Is there a gap in a chain of 3 species with biased exchange?

Each site of an infinite chain has the states |0⟩, |1⟩, |2⟩, and H = Σhᵢ, where hᵢ acts on 2 consecutive sites as P₁ + 3P₂ + 2P₃ + (1/2)P₄, with orthogonal projectors on
P₁: |01⟩ − 2|10⟩
P₂: |02⟩ − 4|20⟩
P₃: 2|12⟩ − 3|21⟩
P₄: |22⟩
Bound Δ, the infimum of the positive spectrum over all finite defects and domain walls between zero-energy states.

All bounds are rounded outwards (lower ones down, upper ones up). The percentage after “at least” comes from the printed bounds, and is rounded down.

The moves conserve the counts N(1) and N(2). Up to period 3, the repeating patterns on which no term acts are 0 and 1.

Upper bounds. H maps a finite defect in such patterns only to other shapes and positions of it, and any positive level among these is at least Δ (z is the Bloch phase per step, tried at ±1). A search of hundreds of defects for low levels gave these examples:
- …000 2 000… only hops, in steps of 1. On it 17H = 51 − 12z − 12z⁻¹. At z = 1 this is 27/17.
- …000 1 000… only hops, in steps of 1. On it 5H = 5 − 2z − 2z⁻¹. At z = 1 this is 1/5.
- …111 2 111… only hops, in steps of 1. On it 13H = 26 − 12z − 12z⁻¹. At z = 1 this is 2/13.

On 3 sites, h₁+h₂ splits the strings on which it acts into connected classes:
001 010 100 (and 1 more with this spectrum): [[1,−2,0], [−2,5,−2], [0,−2,4]]/5, eigenvalues 0, 3/5, 7/5
002 020 200: [[3,−12,0], [−12,51,−12], [0,−12,48]]/17, eigenvalues 0, 39/17, 63/17
012 021 102 120 201 210: [[901,−1020,−442,0,0,0], [−1020,1725,0,0,−780,0], [−442,0,1079,−780,0,0], [0,0,−780,3800,0,−1020], [0,−780,0,0,3341,−442], [0,0,0,−1020,−442,2414]]/1105, eigenvalues 0, 0.837, 1.60, 2.08, 3.38, …
022 202 220: [[23,−24,0], [−24,102,−24], [0,−24,113]]/34, characteristic polynomial 1156x³ − 8092x² + 15319x − 5493, eigenvalues 0.465, 2.59, 3.95
112 121 211: [[8,−12,0], [−12,26,−12], [0,−12,18]]/13, eigenvalues 0, 14/13, 38/13
122 212 221: [[29,−24,0], [−24,52,−24], [0,−24,49]]/26, characteristic polynomial 676x³ − 3380x² + 4325x − 1114, eigenvalues 0.343, 1.54, 3.12
222: 1

Lower bounds. Let εₘ be the least nonzero level of m consecutive terms with open ends. Terms more than 1 apart commute, so their products are ≥ 0, and ‖h‖ ≤ 3. Squaring the block and adding its translates, as Knabe did, then gives Δ ≥ (mεₘ − 3)/(m − 1), which no length below makes positive. A semidefinite program also finds a γ for which H² − γH splits into positive m-term pieces and positive distant products, so Δ ≥ γ.
m | largest matrix | εₘ ≥ | in the class of | unknowns in the program | γ | seconds
2 | 6 | 0.3434 | 122 | 4 | 0.153846 | 0.05
3 | 12 | 0.2744 | 1122 | – | not run | 0.02
4 | 30 | 0.2379 | 11122 | – | not run | 0.03
5 | 90 | 0.2162 | 111122 | – | not run | 0.07
6 | 210 | 0.2022 | 1111122 | – | not run | 0.2

A short certificate, checked exactly, is M = {h₁,h₂} + ΣᵢΣ_P aᵢ(P) g(P) Pᵢ ≥ 0, where h = Σg(P) P:
projector | g | a₁, a₂ | g − Σa
P₁ | 1 | 1/2, 9/26 | 2/13
P₂ | 3 | 3/2, 35/26 | 2/13
P₃ | 2 | 12/13, 12/13 | 2/13
P₄ | 1/2 | −1/2, 11/13 | 2/13
The anticommutators have total weight 1 at distance 1, as in H², and farther terms commute and have products ≥ 0. So the translates of M add up to at most H² − (2/13)H, and Δ ≥ 2/13. On each class of connected states on which a term acts, M is
001 010 100 (and 1 more with this spectrum): [[45,−142,104], [−142,453,−338], [104,−338,260]]/650, characteristic polynomial x(32500x² − 37900x + 357), eigenvalues 0, 0.00950, 1.16
002 020 200: eigenvalues 0, 1.64, 7.90
012 021 102 120 201 210: eigenvalues 0, 0.184, 0.591, 2.25, 6.64, …
022 202 220: eigenvalues 0.343, 2.89, 9.47
112 121 211: [[96,−240,144], [−240,600,−360], [144,−360,216]]/169, eigenvalues 0 (×2), 912/169
122 212 221: [[1086,−1272,576], [−1272,2400,−1752], [576,−1752,1631]]/676, eigenvalues 0.0230, 1.08, 6.47
222: 35/52

The certificate meets the last defect's level, so Δ = 2/13 exactly. The level ε₆ exceeds Δ by at least 31%.